The lowest level of charges 4 and 1 in a plane at R = 0.085, by local energies

In atomic units and in the 2D continuum, one electron has h = −∇²/2 − 4/r₁ − 1/r₂, with the two centres fixed 0.085 apart. Bound its lowest energy E.

Final and intermediate bounds are rounded outwards (lower ones down, upper ones up), with their coefficients and those of P rounded in the safe direction. Gaps come from the printed bounds.

1. The united atom. Giving the centres 4/5 and 1/5 of the kinetic energy makes h an average of two atoms of charge 5, whose lowest level here has n = 1/2: E ≥ −5²/(1/2) = −50.

2. Separation. Put ξ = (r₁ + r₂)/0.085, η = (r₂ − r₁)/0.085, x = (1 − η)/2 and ψ = (ξ + c)^σ·e^(βη − pξ)P(x), with σ = 0.425/(2p) − 1/2. Then hψ/ψ + 2p²/0.085² = (GP/P − f)/(2r₁r₂), where y = 1/(ξ + c),
f = σ[2pc + σ − 2(p(c² − 1) + c(σ − 1/2))y + (σ − 1)(c² − 1)y²] and GP = x(1 − x)(4(p² − β²)P + 4βP′ − P″) + (1 − 2x)((β − 0.255)P − (1/2)P′).
By Barta's inequality, P > 0 and GP ≥ P·max f prove that h is at least −2p²/R², with R the distance between the centres. P comes from the power series, and a polynomial is nonnegative on [0, 1] if its coefficients' running sums are.
At p = 0.399, σ = 0.425/0.798 − 1/2 ≈ 0.032581, and c = 1.4 gives f ≤ 0.0375 + 0.0177y − 0.0302y² ≤ 0.0401 for 0 < y ≤ 1/2.4.
With β = 0.2, P = 1 − 0.191x + 0.087x² has GP − 0.0401P = 0.0004 + 0.0001681x + 0.042842736x² + 0.002921512x³ − 0.041481948x⁴, with running sums 0.0004, 0.0005681, 0.043410836, 0.046332348, 0.0048504.
So E ≥ −2·0.399²/0.085² ≥ −44.0695.
At p = 0.3973, σ = 0.425/0.7946 − 1/2 ≈ 0.034860, and c = 1.36 gives f ≤ 0.03889 + 0.02058y − 0.02858y² ≤ 0.04260 for 0 < y ≤ 1/2.36.
With β = 0.25, P = 1 − 0.0952x + 0.0685x² + 0.0112x³ has GP − 0.04260P = 0.00002068x + 0.000289991968x² + 0.059985285492x³ − 0.055341598868x⁴ − 0.004271558592x⁵, with running sums 0, 0.00002068, 0.000310671968, 0.06029595746, 0.004954358592, 0.0006828.
So E ≥ −2·0.3973²/0.085² ≥ −43.6948.
At p = 0.3963, σ = 0.425/0.7926 − 1/2 ≈ 0.036210, and c = 1.36 gives f ≤ 0.04035 + 0.02130y − 0.02965y² ≤ 0.04418 for 0 < y ≤ 1/2.36.
With β = 0.15, P = 1 − 0.29836x + 0.10511x² − 0.00688x³ + 0.00284x⁴ has GP − 0.04418P = 0.0000181048x + 0.0000555744064x² + 0.0000569676172x³ + 0.0024968578276x⁴ − 0.0009881525328x⁵ − 0.0015285299184x⁶, with running sums 0, 0.0000181048, 0.0000736792064, 0.0001306468236, 0.0026275046512, 0.0016393521184, 0.0001108222.
So E ≥ −2·0.3963²/0.085² ≥ −43.4751.

3. The reverse inequality. If GP ≤ fP everywhere, ψ is a trial state with energy at most −2p²/0.085². With c = 1.36, p = 0.394 gives f ≥ 0.043707 + 0.022955y − 0.032109y² ≥ 0.04370.
With β = 0.125, P = 1 − 0.3474x + 0.11923x² − 0.01248x³ + 0.00311x⁴ − 0.00012x⁵ has GP − 0.04370P = −0.00000262x − 0.0000316966x² − 0.00005570028x³ + 0.00006233376x⁴ + 0.00001558596x⁵ − 0.00153497412x⁶ + 0.00006701328x⁷, with running sums 0, −0.00000262, −0.0000343166, −0.00009001688, −0.00002768312, −0.00001209716, −0.00154707128, −0.001480058.
So E ≤ −2·0.394²/0.085² ≤ −42.9719.

Result: −43.4751 ≤ E ≤ −42.9719. Relative to the trial state's total binding, 42.9719, the gaps are 16.4% (united atom), 2.6% (P of degree 2), 1.7% (P of degree 3) and 1.2% (P of degree 4). Numerical separation gives −43.4459 (uncertified), 0.0292 above the lower bound and 0.474 below the upper. At p = 0.3963, the best functions of ξ and η would have max f ≈ 0.044040 and min GP/P ≈ 0.044300 (uncertified), where the proof has 0.04418 for both.
With the centres' own energy 4/0.085, the total lies between 3.5837 and 4.0870, at least 35.5837 above the separated limit −32.

Second case. One electron has h = −∇²/2 − 4/r₁ − 1/r₂, with the two centres fixed 0.17 apart.

1. The united atom. As in the last case.

2. Separation. Put ξ = (r₁ + r₂)/0.17, η = (r₂ − r₁)/0.17, x = (1 − η)/2 and ψ = (ξ + c)^σ·e^(βη − pξ)P(x), with σ = 0.85/(2p) − 1/2. Then hψ/ψ + 2p²/0.17² = (GP/P − f)/(2r₁r₂), where y = 1/(ξ + c),
f = σ[2pc + σ − 2(p(c² − 1) + c(σ − 1/2))y + (σ − 1)(c² − 1)y²] and GP = x(1 − x)(4(p² − β²)P + 4βP′ − P″) + (1 − 2x)((β − 0.51)P − (1/2)P′).
At p = 0.756, σ = 0.85/1.512 − 1/2 ≈ 0.062169, and c = 1.2 gives f ≤ 0.1167 + 0.0240y − 0.0256y² ≤ 0.1224 for 0 < y ≤ 1/2.2.
With β = 0.4, P = 1 − 0.465x + 0.255x² has GP − 0.1224P = 0.0001 + 0.00021x + 0.00683704x² + 0.42532368x³ − 0.41976672x⁴, with running sums 0.0001, 0.00031, 0.00714704, 0.43247072, 0.012704.
So E ≥ −2·0.756²/0.17² ≥ −39.5527.
At p = 0.7509, σ = 0.85/1.5018 − 1/2 ≈ 0.065987, and c = 1.2 gives f ≤ 0.12328 + 0.02514y − 0.02711y² ≤ 0.12911 for 0 < y ≤ 1/2.2.
With β = 0.4, P = 1 − 0.4783x + 0.2354x² − 0.012x³ + 0.0206x⁴ has GP − 0.12911P = 0.00004 − 0.000010447x + 0.000596896308x² + 0.000290612388x³ + 0.111823572424x⁴ − 0.074645854376x⁵ − 0.033277306744x⁶, with running sums 0.00004, 0.000029553, 0.000626449308, 0.000917061696, 0.11274063412, 0.038094779744, 0.004817473.
So E ≥ −2·0.7509²/0.17² ≥ −39.0209.
At p = 0.7499, σ = 0.85/1.4998 − 1/2 ≈ 0.066742, and c = 1.2 gives f ≤ 0.12458 + 0.02536y − 0.02740y² ≤ 0.13045 for 0 < y ≤ 1/2.2.
With β = 0.4, P = 1 − 0.4809x + 0.23156x² − 0.01443x³ + 0.01864x⁴ + 0.0037x⁵ has GP − 0.13045P = 0.000012445x + 0.000059878764x² − 0.0000399540016x³ − 0.0000029038396x⁴ + 0.0592379943228x⁵ − 0.0528304365976x⁶ − 0.005954780148x⁷, with running sums 0, 0.000012445, 0.000072323764, 0.0000323697624, 0.0000294659228, 0.0592674602456, 0.006437023648, 0.0004822435.
So E ≥ −2·0.7499²/0.17² ≥ −38.9170.

3. The reverse inequality. If GP ≤ fP everywhere, ψ is a trial state with energy at most −2p²/0.17². With c = 1.2, p = 0.7462 gives f ≥ 0.129397 + 0.026180y − 0.028475y² ≥ 0.12939.
With β = 0.3, P = 1 − 0.6787x + 0.3415x² − 0.0714x³ + 0.0253x⁴ − 0.0012x⁵ + 0.001x⁶ has GP − 0.12939P = −0.00004 − 0.000038247x + 0.000018713288x² − 0.000801187248x³ + 0.000714703896x⁴ − 0.000042906608x⁵ + 0.00007427936x⁶ − 0.002672032928x⁷ − 0.00186725776x⁸, with running sums −0.00004, −0.000078247, −0.000059533712, −0.00086072096, −0.000146017064, −0.000188923672, −0.000114644312, −0.00278667724, −0.004653935.
So E ≤ −2·0.7462²/0.17² ≤ −38.5338.

Result: −38.9170 ≤ E ≤ −38.5338. Relative to the trial state's total binding, 38.5338, the gaps are 29.8% (united atom), 2.6% (P of degree 2), 1.3% (P of degree 4) and 0.99% (P of degree 5). Numerical separation gives −38.8688 (uncertified). At p = 0.7499, the best functions of ξ and η would have max f ≈ 0.130282 and min GP/P ≈ 0.131200 (uncertified), where the proof has 0.13045 for both.
With the centres' own energy 4/0.17, the total lies between −15.3876 and −15.0043, at least 16.6124 above the separated limit −32.